Sturmian bounds for H₈⁷⁺ as a piece of the square lattice

Nuclei 1–8, each of charge 1, are fixed in the xy plane at (0,1), (1,0), (1,1), (1,2), (2,1), (2,2), (2,3) and (3,2), in units of 1.5. An electron in ℝ³, at distances r₁, …, r₈ from them, has H = −½Δ − 1/r₁ − … − 1/r₈ in atomic units. We enclose its ground energy E.

Bounds are rounded outwards (lower ones down, upper ones up), and the ratios Mv/v up for E's lower bound and down for its upper one. Gaps and percentages of −E come from the printed bounds.

The point group D₂h makes the sites within {1,2,7,8}, {3,6} and {4,5} equivalent. The table gives the distances Rᵢⱼ, the potential of the other charges Zⱼ, and ⟨H⟩ (rounded up) in each nucleus's own 1s orbital. Distances, overlaps and matrices are shown rounded, but used unrounded.
site | to 1 | to 2 | to 3 | to 4 | to 5 | to 6 | to 7 | to 8 | Σ Zⱼ/Rᵢⱼ | 1s energy
1 | 0 | 2.12 | 1.5 | 2.12 | 3 | 3.35 | 4.24 | 4.74 | 2.69 | −3.05
3 | 1.5 | 1.5 | 0 | 1.5 | 1.5 | 2.12 | 3.35 | 3.35 | 3.73 | −3.87
4 | 2.12 | 3 | 1.5 | 0 | 2.12 | 1.5 | 2.12 | 3 | 3.41 | −3.67
Site 3 gives E ≤ −3.87, and merging all 8 units of charge gives E ≥ −32.

In the inner product of −½Δ + k²/2, k/rᵢ = Σₙ Pᵢₙ/n, where Pᵢₙ projects on the n² Sturmians of shell n about site i (hydrogen orbitals, all with exponent k). So H ≥ −k²/2 exactly when K = Σ ZᵢPᵢₙ/n is at most k (Birman–Schwinger). Past shell N, replacing 1/n by 1/(N+1) raises K and gives a lower bound on E, while replacing it by 0 gives an upper bound. As Σₙ Pᵢₙ = 1, either leaves a finite matrix.

For N = 1, K ≤ 4 + ½Σ ZᵢPᵢ₁, and that sum's nonzero eigenvalues are those of Mᵢⱼ = S(Rᵢⱼ)Zⱼ, with the overlap S(R) = (1+kR)e^(−kR). For a positive v, the top one lies between the least and greatest (Mv)ᵢ/vᵢ (Collatz–Wielandt). At k = 4.6, S(1.5) = 0.0080, S(2.12) = 0.00062 and the rest are under 0.0005. With v = 1 the greatest ratio is 1.033. So K ≤ 4 + 1.033/2 ≤ 4.6, and E ≥ −10.58.
For the upper bound, K ≥ Σ ZᵢPᵢ₁. At k = 1.8, S(1.5) = 0.249, S(2.12) = 0.106, S(3) = 0.029, S(3.35) = 0.017, S(4.24) = 0.0042 and S(4.74) = 0.0019. Here are M, with its columns summed over equivalent sites, and a v:
M | 1,2,7,8 | 3,6 | 4,5 | v | Mv/v
1 | 1.112 | 0.265 | 0.135 | 4 | 1.878
3 | 0.531 | 1.106 | 0.497 | 8 | 1.806
4 | 0.269 | 0.497 | 1.106 | 7 | 1.828
So K reaches 1.806 ≥ 1.8, and E ≤ −1.62.

More shells, with k tuned, give these bounds in interval arithmetic. Only functions invariant under D₂h are needed, as the ground state is positive.
N | functions | tail 8/(N+1) | lower | upper | gap/(−E) | time
1 | 3 | 4 | −10.2 | −1.6 | 197% | 20 ms
2 | 10 | 8/3 | −5.89 | −2.54 | 77% | 20 ms
3 | 24 | 2 | −4.79 | −3.31 | 34% | 10 ms
4 | 46 | 8/5 | −4.51 | −3.83 | 16% | 20 ms
6 | 124 | 8/7 | −4.40 | −4.28 | 2.7% | 30 ms
8 | 260 | 8/9 | −4.378 | −4.349 | 0.66% | 60 ms
12 | 770 | 8/13 | −4.3719 | −4.3647 | 0.16% | 0.5 s
16 | 1704 | 8/17 | −4.3705 | −4.3673 | 0.073% | 2.6 s
From N = 8 to 16 the gap falls like N^−3.2. The upper bound passes site 3's −3.87 by N = 6. An uncertified Ritz calculation in 380 Gaussians gives −4.3693.

A cut only misprices the weight beyond it. Here, uncertified, are the N = 16 trial state's weights ⟨Pᵢₙ⟩ in percent, the Gaussians' ⟨1/rᵢ⟩ = −∂E/∂Zᵢ, and the same derivative of the N = 2 lower bound.
site | n=1 | 2 | 3 | 4 | 5 | 6 | n>6 | ⟨1/rᵢ⟩ | at N=2
1 | 1.3 | 6.1 | 17.7 | 27.2 | 23.3 | 13.4 | 11.0 | 0.448 | 1.08
3 | 22.5 | 29.0 | 25.8 | 14.9 | 5.0 | 1.4 | 1.4 | 0.896 | 1.57
4 | 15.6 | 29.6 | 32.6 | 17.0 | 3.3 | 0.7 | 1.2 | 0.821 | 1.38
So ⟨−½Δ⟩ ≈ −4.369 + 4×0.448 + 2×0.896 + 2×0.821 ≈ 0.86. Cutting only some sites from 12 shells to 2 drops the lower bound from −4.372 to −5.271 for {1,2,7,8} (21% of −E), −4.475 for {3,6} (2.4%) and −4.468 for {4,5} (2.2%).

Changing the charge of {3,6}, at N = 12:
charge | E
0.25 | [−3.1372, −3.1320]
0.5 | [−3.5255, −3.5205]
0.75 | [−3.9363, −3.9309]
1 | [−4.3719, −4.3647]
1.25 | [−4.836, −4.824]
1.5 | [−5.333, −5.313]
E is concave in it, with slope −2⟨1/r₃⟩. So the chords from 1 to 0.75 and 1.25 prove 0.85 ≤ ⟨1/r₃⟩ ≤ 0.943.